Bounds on the spin states of a square-planar d⁵ complex

The cluster has seven orbitals and nine electrons, with model parameters in eV:
- ion A: orbitals xz, yz, xy, z² and x²−y² at ε = −10.6, with x²−y² raised by 1.5; U = 4, J = 0.8
- ligand L: orbitals z² and x²−y² at ε = 0; no interaction
Each atom has Σ εᵢnᵢ + U Σ nᵢ↑nᵢ↓, plus Kanamori's (U − 5J/2)nᵢnⱼ − 2J Sᵢ·Sⱼ + J(c†ᵢ↑c†ᵢ↓cⱼ↓cⱼ↑ + h.c.) for each pair of its orbitals. The hopping −t Σσ (c†ᵢσ cⱼσ + h.c.) has t = 1.2 for A(z²)–L(z²); t = 2.04 for A(x²−y²)–L(x²−y²). Ligand orbitals are named after the d orbitals whose symmetry they share.

E(S) is this finite model's lowest energy with total spin S, measured from −35.5 eV, the rounded minimum without hopping. Which spin is lowest, and how much of the Hilbert space does a proof need?

Bounds are rounded outwards (lower ones down, upper ones up, after a tiny safety margin that can shift even round values). Unless stated otherwise, differences and percentages come from the printed numbers, and those marked ≤ are rounded up.

Write n(s) for an atom with n electrons and spin s. The atomic multiplets used below are
- A: 5(5/2) at −35.5; 5(3/2) at −32.4; 5(1/2) at −30; 6(2) at −32.5 and −31; 6(1) at −30.311 and −29.3; 6(0) at −28.711 and −27.7; 7(3/2) at −27.9 and −26.4; 7(1/2) at −26.585 and −25.5
- L: 0 for any filling

Sort the states of spin S into classes by the multiplet on each atom. If a state's parts have lengths xₖ, then ⟨H⟩ ≥ Σ fₖxₖ² − 2Σ τₖₗxₖxₗ, where fₖ is class k's atomic energy and τₖₗ, for l < k, is the norm of the hopping between two classes. So this comparison matrix's lowest eigenvalue bounds E(S) from below. H also conserves the parity of the electron count in each of {A(z²), L(z²)}, {A(x²−y²), L(x²−y²)}, A(xz), A(yz) and A(xy), so each parity sector can have its own matrix, and E(S) is at least the least of their bounds. Numerically a lowest state lies in (even, even, even, even, odd) for S = 1/2, (odd, even, odd, even, odd) for S = 3/2 and (odd, odd, odd, odd, odd) for S = 5/2. There the matrix has 25 classes for S = 1/2, 12 classes for S = 3/2 and four classes for S = 5/2, of which the table lists the main ones.

class | A L | f | τ to earlier rows, S = 1/2 | τ to earlier rows, S = 3/2 | τ to earlier rows, S = 5/2 | x² at the bound, S = 5/2 | true weight
1 | 5(5/2) 4(0) | 0 | no such state | no such state | – | 0.784 | 0.784
2 | 6(2) 3(1/2) | 3 | no such state | – | 1.20 to 1 | 0.091 | 0.091
3 | 5(3/2) 4(0) | 3.1 | no such state | 2.21 to 2 | no such state | – | –
4 | 6(2) 3(1/2) | 4.5 | no such state | no such state | 2.04 to 1 | 0.115 | 0.115
5 | 6(1) 3(1/2) | 5.189 | – | 1.18 to 3 | no such state | – | –
6 | 5(1/2) 4(0) | 5.5 | 1.18 to 5 | no such state | no such state | – | –
7 | 6(1) 3(1/2) | 6.2 | 2.42 to 6 | 1.71 to 3 | no such state | – | –
8 | 6(0) 3(1/2) | 6.789 | 0.680 to 6 | no such state | no such state | – | –
9 | 7(3/2) 2(1) | 7.6 | 2.27 to 5, 1.13 to 7 | 0.735 to 2, 1.80 to 5, 0.949 to 7 | no such state | – | –
10 | 6(0) 3(1/2) | 7.8 | 1.40 to 6 | no such state | no such state | – | –
11 | 7(1/2) 2(0) | 8.915 | 1.45 to 5, 0.837 to 8 | no such state | no such state | – | –
12 | 7(3/2) 2(0) | 9.1 | no such state | 2.28 to 2, 0.225 to 5, 1.77 to 7 | no such state | – | –
13 | 7(1/2) 2(0) | 10 | 1.39 to 5, 0.693 to 7, 1.39 to 8, 0.693 to 10 | no such state | no such state | – | –
14 | 7(1/2) 2(1) | 10 | 0.803 to 5, 0.400 to 7, 2.41 to 8, 1.20 to 10 | 1.61 to 5, 1.20 to 7 | no such state | – | –
the rest | … | … | … | … | … | 0.010 | 0.010

With their entries unrounded, the whole matrices' lowest eigenvalues are at least 0.9055, −0.4571 and −1.1892. Next, keep all states below a cut in f. Alone they give an upper bound. Keeping their coupling to the rest, whose own block is replaced by floors from its comparison matrix, gives a lower bound. For S = 5/2 the cuts keep 1, 11, 21 and 21 of 21 states. The last row is a verified diagonalization, and the others took 0.8 s in all.

method | E(1/2) | E(3/2) | E(5/2)
classes by charge alone | ≥ 0.340 | ≥ −0.981 | ≥ −1.459
classes by multiplet | ≥ −0.766 | ≥ −1.753 | ≥ −1.205
classes by multiplet and parity | ≥ 0.905 | ≥ −0.458 | ≥ −1.190
cut at 1 eV | ≥ 0.905 | ≥ −0.458 | [−1.190, 0.001]
cut at 6 eV | [0.905, 4.158] | [−0.458, 0.682] | [−1.190, −1.095]
cut at 10 eV | [1.172, 2.039] | [−0.286, −0.209] | [−1.190, −1.189]
cut at 16 eV | [1.399, 1.419] | [−0.286, −0.285] | [−1.190, −1.189]
all states | [1.3991, 1.3992] | [−0.2851, −0.2850] | [−1.1892, −1.1891]

For S = 5/2 the multiplet bound in the sector shown is tight to 10⁻⁶ eV before rounding. Finer classes needn't help: for S = 1/2 and 3/2, splitting the charge classes by multiplet lowers the bound. The ground state is a sextet, and the quartet is 904.0 to 904.2 meV higher. Given its upper bound, the rows down to classes by charge alone already exclude the other spins shown.

With every hopping scaled, the bound by multiplet and parity and a numerical eigenvector give these brackets.

factor | E(1/2) | E(3/2) | E(5/2) | width/|E(5/2)|
0.25 | [4.716, 4.736] | [2.4057, 2.4097] | [−0.08663, −0.08662] | ≤0.02%
0.5 | [3.674, 3.785] | [1.591, 1.621] | [−0.33385, −0.33384] | ≤0.01%
1.5 | [−2.320, −1.298] | [−2.854, −2.459] | [−2.34126, −2.34125] | ≤0.01%
2 | [−5.759, −4.164] | [−5.431, −4.783] | [−3.65479, −3.65478] | ≤0.01%